Closed walks for free fermions on a tree of six sites

Each site has one fermion mode, and the number of particles is free. Enclose the lowest eigenvalue E₀ of
  (a) H = (c₁†c₂ + c₂†c₃ − 2c₃†c₄ − c₄†c₅ − c₄†c₆ + h.c.) + c₂†c₂ + 2c₃†c₃ + c₄†c₄ + 2c₅†c₅ + 2c₆†c₆
  (b) H = (−c₁†c₂ − c₂†c₃ − c₃†c₄ + c₄†c₅ + c₄†c₆ + h.c.)
  (c) H = (−3c₁†c₂ − 3c₂†c₃ − 3c₃†c₄ − c₄†c₅ − c₄†c₆ + h.c.)

Bounds, including intermediate ones, are rounded outwards (lower ones down, upper ones up). Percentages come from the rounded numbers as printed.

(a) Let T be the one-particle matrix. Filling its negative levels gives E₀ = (tr T − S)/2, with S = tr |T|. S is bounded through the traces of powers of T, which are sums over closed walks. Here tr T = 8. Applied to each site's unit vector, T, T² and T³ give
  site 1: (0, 1, 0, 0, 0, 0), (1, 1, 1, 0, 0, 0), (1, 3, 3, −2, 0, 0)
  site 2: (1, 1, 1, 0, 0, 0), (1, 3, 3, −2, 0, 0), (3, 7, 13, −8, 2, 2)
  site 3: (0, 1, 2, −2, 0, 0), (1, 3, 9, −6, 2, 2), (3, 13, 33, −28, 10, 10)
  site 4: (0, 0, −2, 1, −1, −1), (0, −2, −6, 7, −3, −3), (−2, −8, −28, 25, −13, −13)
  site 5 (and 6, in another order): (0, 0, 0, −1, 2, 0), (0, 0, 2, −3, 5, 1), (0, 2, 10, −13, 13, 5)
Their squared norms add up to tr T² = 1 + 3 + 9 + 7 + 2·5 = 30, tr T⁴ = 3 + 23 + 135 + 107 + 2·39 = 346 and tr T⁶ = 23 + 299 + 2251 + 1815 + 2·467 = 5322. By Hölder's inequality, √((tr T²)³/tr T⁴) ≤ S ≤ √(n tr T²) for n sites. That is √(30³/346) ≤ S ≤ √(6·30), or 8.8337 ≤ S ≤ 13.4165.

By the rows' sums of absolute values, every level has a size x between 0 and 5. Sum over the levels a polynomial that is nonnegative there, and whose only odd power is x:
  (x − 2)²(5 − x)(x + 9) = −x⁴ + 57x² − 196x + 180, so S ≤ (−346 + 57·30 + 180·6)/196 = 611/49 ≤ 12.4694
  (x² − 6x + 7)²(x² + 12x + 43) = x⁶ − 51x⁴ + 1191x² − 3024x + 2107, so S ≤ (5322 − 51·346 + 1191·30 + 2107·6)/3024 = 751/63 ≤ 11.9207
  x(x − 3)²(5 − x)(11x² + 121x + 384) = −11x⁶ + 518x⁴ − 9531x² + 17280x, so S ≥ (11·5322 − 518·346 + 9531·30)/17280 ≥ 9.5627
Finally, E₀ = (8 − S)/2.

Hence −1.9604 ≤ E₀ ≤ −0.7813, a gap of 25% of the upper bound's depth below the spectrum's mean (at 4). Numerically (uncertified) E₀ ≈ −1.7505, so the upper bound has 82% of the slack.

(b) Here tr T = 0. Applied to each site's unit vector, T, T² and T³ give
  site 1: (0, −1, 0, 0, 0, 0), (1, 0, 1, 0, 0, 0), (0, −2, 0, −1, 0, 0)
  site 2: (−1, 0, −1, 0, 0, 0), (0, 2, 0, 1, 0, 0), (−2, 0, −3, 0, 1, 1)
  site 3: (0, −1, 0, −1, 0, 0), (1, 0, 2, 0, −1, −1), (0, −3, 0, −4, 0, 0)
  site 4: (0, 0, −1, 0, 1, 1), (0, 1, 0, 3, 0, 0), (−1, 0, −4, 0, 3, 3)
  site 5 (and 6): (0, 0, 0, 1, 0, 0), (0, 0, −1, 0, 1, 1), (0, 1, 0, 3, 0, 0)
So tr T² = 1 + 2 + 2 + 3 + 2 = 10, tr T⁴ = 2 + 5 + 7 + 10 + 2·3 = 30 and tr T⁶ = 5 + 15 + 25 + 35 + 2·10 = 100. By Hölder's inequality, √(10³/30) ≤ S ≤ √(6·10), or 5.7735 ≤ S ≤ 7.7460.

Now x ≤ 3:
  (x − 1)²(3 − x)(x + 5) = −x⁴ + 18x² − 32x + 15, so S ≤ (−30 + 18·10 + 15·6)/32 = 15/2 = 7.5
  (2x² − 5x + 2)²(4x² + 20x + 29) = 16x⁶ − 152x⁴ + 573x² − 500x + 116, so S ≤ (16·100 − 152·30 + 573·10 + 116·6)/500 = 6.932
  x(2x − 3)²(3 − x)(8x² + 48x + 81) = −32x⁶ + 468x⁴ − 2349x² + 2187x, so S ≥ (32·100 − 468·30 + 2349·10)/2187 ≥ 5.7841
Finally, E₀ = −S/2.

Hence −3.466 ≤ E₀ ≤ −2.8920, a gap of 20% of the upper bound's depth below the spectrum's mean (at 0). Numerically E₀ ≈ −3.0777, so the lower bound has 68% of the slack.

(c) Here tr T = 0. Applied to each site's unit vector, T, T² and T³ give
  site 1: (0, −3, 0, 0, 0, 0), (9, 0, 9, 0, 0, 0), (0, −54, 0, −27, 0, 0)
  site 2: (−3, 0, −3, 0, 0, 0), (0, 18, 0, 9, 0, 0), (−54, 0, −81, 0, −9, −9)
  site 3: (0, −3, 0, −3, 0, 0), (9, 0, 18, 0, 3, 3), (0, −81, 0, −60, 0, 0)
  site 4: (0, 0, −3, 0, −1, −1), (0, 9, 0, 11, 0, 0), (−27, 0, −60, 0, −11, −11)
  site 5 (and 6): (0, 0, 0, −1, 0, 0), (0, 0, 3, 0, 1, 1), (0, −9, 0, −11, 0, 0)
So tr T² = 9 + 18 + 18 + 11 + 2 = 58, tr T⁴ = 162 + 405 + 423 + 202 + 2·11 = 1214 and tr T⁶ = 3645 + 9639 + 10161 + 4571 + 2·202 = 28420. By Hölder's inequality, √(58³/1214) ≤ S ≤ √(6·58), or 12.6774 ≤ S ≤ 18.6548.

Now x ≤ 6:
  (2x − 5)²(6 − x)(x + 11) = −4x⁴ + 339x² − 1445x + 1650, so S ≤ (−4·1214 + 339·58 + 1650·6)/1445 ≤ 17.0976
  (x² − 6x + 6)²(x² + 12x + 42) = x⁶ − 54x⁴ + 1188x² − 2592x + 1512, so S ≤ (28420 − 54·1214 + 1188·58 + 1512·6)/2592 = 5105/324 ≤ 15.7562
  x(x − 4)²(6 − x)(7x² + 98x + 400) = −7x⁶ + 524x⁴ − 16192x² + 38400x, so S ≥ (7·28420 − 524·1214 + 16192·58)/38400 ≥ 13.0713
Finally, E₀ = −S/2.

Hence −7.8781 ≤ E₀ ≤ −6.5356, a gap of 21% of the upper bound's depth below the spectrum's mean (at 0). Numerically E₀ ≈ −7.1157, so the lower bound has 57% of the slack.